Building a superpotential for the Debye-screened Cornell potential for bottom–charm mesons, one function at a time

In the continuum in three dimensions, H = −0.4∇² + V(r), in GeV and GeV⁻¹, for a reduced mass of 1.25, with V(r) = −0.5e^(−0.2r)/r + (1 − e^(−0.2r)). Bound the lowest level E with ℓ = 2 and with ℓ = 4 by factorizing H. Errors are relative to the binding energy below V(∞) = 1.

Bounds are rounded outwards (lower ones down, upper ones up). Errors come from the printed numbers, unless stated otherwise.

For ℓ = 2 and any φ(r), let A = d/dr − 3/r + φ. On reduced radial functions H = 0.4A†A + L, where L = V + 0.4(φ′ + 6φ/r − φ²), so E ≥ inf L (Barta), as A†A ≥ 0. If the solution of Au = 0 has a finite norm and energy, it gives the upper bound ⟨L⟩. Maximizing inf L is a convex problem. Of 27 candidate terms, each step adds the one that does best and can be rounded and proved in interval arithmetic, with near ties going to the shorter formula. A few of the others, picked by rank, are compared with it, using unrounded and uncertified optima. The tables give each step's bounds, L at a few radii, and the time to round and prove the lower bound. Errors are measured from the middle of the node count's interval.

1. Alone, a constant leaves an error of 11%. Using 1/(20 + r) instead would make it 1.5 times as large, and using e^(−0.05r) instead would make it 1.6 times as large. With φ = 0.8, L = 1.92/r + 0.744 − 0.5e^(−0.2r)/r − e^(−0.2r) ≥ 0.718, tightest at r ≈ 4.2. Here u = r³ exp(−0.8r).
2. Adding r e^(−r) removes 69% of the error. That gain would be 88% as large with e^(−0.5r), 58% with r/√(4 + r²) and under 1% with 1/r. With φ = 0.8 − 0.93r e^(−r), L = 1.92/r + 0.744 − 0.5e^(−0.2r)/r − e^(−0.2r) − 2.604e^(−r) + 0.9672r e^(−r) − 0.34596r²e^(−2r) ≥ 0.7373, tightest at r ≈ 4.6. Here u = r³ exp(−0.8r − 0.93e^(−r) − 0.93r e^(−r)).
3. Adding r e^(−0.0025r²) removes 77% of the error. That gain would be 72% as large with r e^(−0.05r), 16% with r/√(25 + r²) and under 1% with 1/r. With φ = 0.62 − 0.53r e^(−r) + 0.0374r e^(−0.0025r²), φ′ = 0.53(r − 1)e^(−r) + 0.000187(200 − r²)e^(−0.0025r²) and L ≥ 0.7439, tightest at r ≈ 4.3.
4. Adding r e^(−0.2r) removes 94% of the error. That gain would be 86% as large with r/√(400 + r²). With φ = 0.3 − 0.078r e^(−r) + 0.05836r e^(−0.0025r²) + 0.11571r e^(−0.2r), φ′ = 0.078(r − 1)e^(−r) + 0.0002918(200 − r²)e^(−0.0025r²) + 0.023142(5 − r)e^(−0.2r) and L ≥ 0.74577, tightest at r ≈ 2.6 and 5.0.
5. Adding 1/(5 + r) removes 95% of the error. That gain would be 84% as large with e^(−0.5r). With φ = 0.735 + 0.0087r e^(−r) + 0.029384r e^(−0.0025r²) + 0.094648r e^(−0.2r) − 2.6333/(5 + r), φ′ = 0.0087(1 − r)e^(−r) + 0.00014692(200 − r²)e^(−0.0025r²) + 0.0189296(5 − r)e^(−0.2r) + 2.6333/(5 + r)² and L ≥ 0.7458786, tightest at r ≈ 2.5, 4.6 and 7.9.

A validated node count gives 0.745884750 < E < 0.745884751.
step | lower | error | upper | error | L(2) | L(3) | L(4.4) | L(6.1) | L(9) | time
1 | 0.718 | 11% | 0.7518 | 2.3% | 0.866 | 0.744 | 0.718 | 0.739 | 0.783 | 8 ms
2 | 0.7373 | 3.4% | 0.74636 | 0.19% | 0.7501 | 0.7508 | 0.7377 | 0.7467 | 0.7836 | 20 ms
3 | 0.7439 | 0.78% | 0.745905 | 0.0080% | 0.7448 | 0.7460 | 0.7440 | 0.7476 | 0.7516 | 50 ms
4 | 0.74577 | 0.045% | 0.74588560 | 0.00033% | 0.74626 | 0.74580 | 0.74578 | 0.74577 | 0.74631 | 90 ms
5 | 0.7458786 | 0.0024% | 0.7458847570 | 2.6×10⁻⁶% | 0.7458936 | 0.7458817 | 0.7458790 | 0.7458858 | 0.7459100 | 0.2 s

Refitting without one term multiplies the final unrounded error by 31 (a constant), 2.4 (r e^(−r)), 1000 (r e^(−0.0025r²)), 280 (r e^(−0.2r)) and 19 (1/(5 + r)). At step 4 the dual optimum (uncertified), the lowest-energy distribution that these terms can't rule out, puts probabilities 0.27, 0.56 and 0.17 at r ≈ 2.6, 4.7 and 7.1. Its ⟨r⟩ ≈ 4.54 and ⟨V⟩ ≈ 0.523 compare with the true 4.55 and 0.522.

For ℓ = 4, L = V + 0.4(φ′ + 10φ/r − φ²).

1. Alone, 1/(20 + r) leaves an error of 31%. Using e^(−0.05r) instead would make it 1.2 times as large, and using 1/√r instead would make it 1.6 times as large. With φ = 19/(20 + r), L = 1 − 0.5e^(−0.2r)/r − e^(−0.2r) + 76/(r(20 + r)) − 152/(20 + r)² ≥ 0.9292, tightest at r ≈ 7.2. Here u = r⁵ (20 + r)⁻¹⁹.
2. Adding e^(−0.2r) removes 98% of the error. That gain would be 94% as large with r e^(−0.1r). With φ = 24.6/(20 + r) − 1.052e^(−0.2r), L = 1 − 4.708e^(−0.2r)/r − 0.91584e^(−0.2r) − 0.4426816e^(−0.4r) + 98.4/(r(20 + r)) + 20.70336e^(−0.2r)/(20 + r) − 251.904/(20 + r)² ≥ 0.94549, tightest at r ≈ 4.2 and 8.2. Here u = r⁵ (20 + r)^(−24.6) exp(−5.26e^(−0.2r)).
3. Adding r/√(25 + r²) removes 92% of the error. That gain would be 97% as large with r e^(−0.1r). With φ = 18.78/(20 + r) − 0.7587e^(−0.2r) + 0.17725r/√(25 + r²), φ′ = −18.78/(20 + r)² + 0.15174e^(−0.2r) + 4.43125/(25 + r²)^(3/2) and L ≥ 0.945783, tightest at r ≈ 4.0, 8.3 and 18.

A validated node count gives 0.9458096338 < E < 0.9458096340.
step | lower | error | upper | error | L(4) | L(5.9) | L(8) | L(11) | L(20) | time
1 | 0.9292 | 31% | 0.9503 | 8.3% | 1.0223 | 0.9374 | 0.9309 | 0.9489 | 0.9812 | 10 ms
2 | 0.94549 | 0.59% | 0.9458185 | 0.016% | 0.94553 | 0.94563 | 0.94550 | 0.94610 | 0.95381 | 40 ms
3 | 0.945783 | 0.049% | 0.9458096433 | 0.000017% | 0.945785 | 0.945831 | 0.945784 | 0.945823 | 0.945824 | 90 ms

At step 3 the dual optimum (uncertified), the lowest-energy distribution that these terms can't rule out, puts probabilities 0.105, 0.850 and 0.045 at r ≈ 4.04, 8.24 and 17.8. Its ⟨r⟩ ≈ 8.23 and ⟨V⟩ ≈ 0.773 compare with the true 8.29 and 0.773.

These factorizations alone put the excitation energy between 0.199898 and 0.199932.